Two-electron density-matrix bounds for triplet Zr₂, (8e, 12o)

The bond length is set to 2.24 Å. H is the Coulomb Hamiltonian of 8 electrons in the 12 natural orbitals of a ³Ag CASSCF/def2-TZVP (core potential on Zr) solution, with 8 inner orbitals (2 ag, 1 b₂g, 1 b₃g, 2 b₁u, 1 b₂u, 1 b₃u) kept full. This finite model is defined by its integrals in double precision, and its lower bounds say nothing about the continuum.

Orbitals (D2h labels; main atomic weights):
1 (ag): σ; Zr 5s 95%
2 (b₂u), 3 (b₃u): π; Zr 4d 98%
4 (ag): δ; Zr 4d 99%
5 (ag): σ; Zr 4d 93%
6 (b₂g), 7 (b₃g): π*; Zr 4d 94%
8 (b₁u): σ*; Zr 5s 90%, Zr 4d 8%
9 (b₁u): δ*; Zr 4d 100%
10 (b₁u): σ*; Zr 4d 90%
11 (b₁g): δ; Zr 4d 97%
12 (au): δ*; Zr 4d 100%

The determinant Φ with occupations |222110000000⟩ and unpaired spins up lies at −92.8016 hartree. E is H's lowest triplet eigenvalue, in millihartree (mEh) from there, and −E will be called the correlation energy. How closely does each positivity condition bound E, and what does it forbid?

Energy bounds are rounded outwards (lower ones down, upper ones up). The gaps and percentages that follow come from the printed numbers, and are rounded down where marked ≥.

⟨H⟩ is linear in the one- and two-electron density matrices (the moments), so its minimum under conditions that every state obeys is a lower bound, here certified in interval arithmetic. The minimizing moments are called the optimum. With annihilators a, occupations n = a†a and their total N, ⟨B†B⟩ ≥ 0 for any linear combination B of monomials aa (D), a†a† (Q) or a†a (G). For aaa (T1) or a†aa (T2), the three-electron terms cancel in ⟨B†B + BB†⟩ ≥ 0. With S_z = S = 1, the sum rules are ⟨X(N↑ − 5)⟩ = ⟨X(N↓ − 3)⟩ = ⟨XS₊⟩ = 0 for X = 1 or a†a. They fix 10 ↑↑, 15 ↑↓ and 3 ↓↓ electron pairs, and 21, 63 and 36 hole pairs. The 2,082 distinct moments fill blocks of these sizes.
operators | Ag | B₁g | B₂g | B₃g | Au | B₁u | B₂u | B₃u
D, Q, ΔS_z = 0 | 24 | 16 | 16 | 16 | 16 | 24 | 16 | 16
D, Q, ΔS_z = ±1 | 6 | 8 | 8 | 8 | 8 | 12 | 8 | 8
G, ΔS_z = 0 | 48 | 32 | 32 | 32 | 32 | 48 | 32 | 32
G, ΔS_z = ±1 | 24 | 16 | 16 | 16 | 16 | 24 | 16 | 16
T1, ΔS_z = ±1/2 | 102 | 98 | 98 | 98 | 98 | 102 | 98 | 98
T1, ΔS_z = ±3/2 | 23 | 29 | 29 | 29 | 29 | 23 | 29 | 29
T2, ΔS_z = ±1/2 | 342 | 306 | 306 | 306 | 306 | 342 | 306 | 306
T2, ΔS_z = ±3/2 | 102 | 98 | 98 | 98 | 98 | 102 | 98 | 98

H couples Φ by V = 123 mEh to a function with occupations |221011001000⟩ that lies Δ = 442 above it, so those two alone reach about Δ/2 − √(V² + Δ²/4) = −32. Full CI (14,040 ³Ag functions) gives a state Ψ with the leading weights |222110000000⟩ 0.824, |221011001000⟩ 0.013, |212010101000⟩ 0.013, |211111100000⟩ 0.012, |221101000100⟩ 0.012, |212100100100⟩ 0.012 and occupations 1.927, 1.891, 1.891, 0.953, 0.951, 0.085, 0.085, 0.064, 0.064, 0.047, 0.037, 0.006. Another triplet lies only about 14 mEh higher, so an optimum may resemble a mixture of states more than Ψ. Ψ proves E ≤ −154.57 and is numerically exact, so a lower bound's gap to that is its own slack. Among cheaper upper bounds, CISD (248 functions) gives −126, CISDT (1,269 functions) gives −128 and CISDTQ (5,093 functions) gives −151.1, with excitations counted by orbital occupations.

In the ladder, Pauli caps each spin orbital at one electron. An eigenvalue is the least value of a condition's mean square over B with coefficients of norm 1, and the last column has those below −10⁻⁵ of the next two conditions, at each optimum.
conditions | E ≥ | gap | gap over −E | seconds | eigenvalues
D | −1750 | 1595.43 | 1032% | 2.5 | Q −1.4, G −6.6
D+Pauli | −1742 | 1587.43 | 1027% | 2.3 | Q −0.81, G −3.3
DQ | −1676 | 1521.43 | 984% | 2.6 | G −2.3, T1 −0.46
DG | −178.1 | 23.53 | 15% | 3.4 | Q −0.073, T1 −0.078
DQG | −176.5 | 21.93 | 14% | 3.5 | T1 −0.024, T2 −0.047
DQG+T1 | −172.89 | 18.32 | 12% | 7.8 | T2 −0.026
DQG+T2 | −157.21 | 2.64 | 1.7% | 63 | –
DQG+T1+T2 | −157.21 | 2.64 | 1.7% | 71 | –

D alone lets orbital 4 [δ] hold 2.35 electrons, and Pauli closes 0.5% of the D gap.

The D+Pauli optimum violates Q, for example on orbital 4 [δ]. For B = a†₄↑a†₄↓, B†B = (1−n₄↑)(1−n₄↓) = 1 − n₄↑ − n₄↓ + n₄↑n₄↓ has the mean 0.058 in Ψ, but −0.810 in that optimum. In all, Q closes 4.2% of the D+Pauli gap. Imposing this inequality alone gives E ≥ −1734, or 12% of the gain from Q.

The DQ optimum violates G, for example on orbitals 4 [δ] and 5 [σ]. For B = a†₅↑a₄↓, B†B = n₄↓(1−n₅↑) = n₄↓ − n₄↓n₅↑ has the mean 0.001 in Ψ, but −0.818 in that optimum. In all, G closes 99% of the DQ gap. Imposing this inequality alone gains next to nothing. All of G on these 2 orbitals gives E ≥ −1670, or 0.4% of the gain from G.

The DG optimum violates Q, for example on orbitals 1 [σ], 3 [π] and 11 [δ]. Take B₁ = a†₁₁↑a†₁₁↓, B₂ = a†₁↑a†₁↓ and B₃ = a†₃↑a†₃↓.
rounded mean of | Ψ | DG
B₁†B₁ = (1−n₁₁↑)(1−n₁₁↓) = 1 − n₁₁↑ − n₁₁↓ + n₁₁↑n₁₁↓ | 0.974 | 0.844
B₂†B₂ = (1−n₁↑)(1−n₁↓) = 1 − n₁↑ − n₁↓ + n₁↑n₁↓ | 0.017 | 0.041
B₃†B₃ = (1−n₃↑)(1−n₃↓) = 1 − n₃↑ − n₃↓ + n₃↑n₃↓ | 0.021 | 0.036
B₁†B₂ = a₁₁↓a₁₁↑a†₁↑a†₁↓ = a†₁↑a†₁↓a₁₁↓a₁₁↑ | −0.056 | −0.163
B₁†B₃ = a₁₁↓a₁₁↑a†₃↑a†₃↓ = a†₃↑a†₃↓a₁₁↓a₁₁↑ | −0.055 | −0.121
B₂†B₃ = a₁↓a₁↑a†₃↑a†₃↓ = a†₃↑a†₃↓a₁↓a₁↑ | 0.005 | −0.003
For B = B₁ + 3B₂ + 3B₃, the last column gives ⟨B†B⟩ = 0.844 + 9×0.041 + 9×0.036 − 6×0.163 − 6×0.121 − 18×0.003 = −0.221, against 0.740 in Ψ. In all, Q closes 6.8% of the DG gap. Imposing this 3×3 block alone gains next to nothing. All of Q on these 3 orbitals gains next to nothing.

The DQG optimum violates T1, for example on orbitals 1 [σ], 4 [δ] and 8 [σ*]. For B = a₈↑a₄↑a₁↑ (braces are anticommutators), {B†, B} = n₁↑n₄↑n₈↑ + (1−n₁↑)(1−n₄↑)(1−n₈↑) = 1 − n₁↑ − n₄↑ − n₈↑ + n₁↑n₄↑ + n₁↑n₈↑ + n₄↑n₈↑ has the mean 0.003 in Ψ, but −0.017 in that optimum. In all, T1 closes 16% of the DQG gap. Imposing this inequality alone gains next to nothing. All of T1 on these 3 orbitals gains next to nothing.

The DQG optimum violates T2, for example on orbitals 4 [δ], 5 [σ] and 10 [σ*]. For B = a†₄↓a₁₀↑a₅↑, {B†, B} = (1−n₄↓)n₅↑n₁₀↑ + n₄↓(1−n₅↑)(1−n₁₀↑) = n₄↓ − n₄↓n₅↑ − n₄↓n₁₀↑ + n₅↑n₁₀↑ has the mean 0.001 in Ψ, but −0.010 in that optimum. In all, T2 closes 88% of the DQG gap. Imposing this inequality alone gains next to nothing. All of T2 on these 3 orbitals gains next to nothing.

T2 closes 86% of the DQG+T1 gap. Its eigenvalue −0.026 at that optimum belongs to B = 0.32 n₁₀↑a₅↑ − 0.27 n₁₁↑a₁↑ + 0.24 n₁↓a₅↑ − 0.24 n₁₁↑a₅↑ + 0.24 a†₅↓a₁₁↓a₁₁↑ + …

The optima's moments, here and above, are uncertified. In this selection, n with no arrow counts both spins, and S is an orbital's spin.
rounded mean of | Ψ | DQG+T1+T2 | DQG+T1 | DQG | DQ
n₁ | 1.927 | 1.916 | 1.870 | 1.856 | 0.217
n₂, n₃ | 1.891 | 1.878 | 1.802 | 1.799 | 1.009
n₄ | 0.953 | 0.949 | 0.899 | 0.911 | 1.102
n₅ | 0.951 | 0.951 | 0.993 | 0.999 | 1.037
n₆, n₇ | 0.085 | 0.089 | 0.097 | 0.099 | 0.538
n₈ | 0.064 | 0.071 | 0.101 | 0.098 | 0.087
n₉ | 0.064 | 0.070 | 0.087 | 0.092 | 0.696
n₁₀ | 0.047 | 0.050 | 0.062 | 0.062 | 0.612
n₁₁ | 0.037 | 0.049 | 0.162 | 0.159 | 0.714
n₁₂ | 0.006 | 0.009 | 0.027 | 0.027 | 0.440
a†₇↑a†₇↓a₂↓a₂↑ | −0.108 | −0.112 | −0.126 | −0.128 | −0.152
a†₈↑a†₈↓a₁↓a₁↑ | −0.106 | −0.111 | −0.133 | −0.145 | −0.001
a†₁₁↑a†₁₁↓a₁↓a₁↑ | −0.056 | −0.060 | −0.088 | −0.137 | 0.000
S₄·S₅ | 0.223 | 0.217 | 0.164 | 0.161 | −0.475
S₂·S₇ | −0.034 | −0.033 | −0.037 | −0.037 | 0.000

So −157.21 ≤ E ≤ −154.57. CISD provably holds at least 126/176.5 ≥ 71.3% of the correlation energy by DQG, and 126/157.21 ≥ 80.1% by DQG+T1+T2.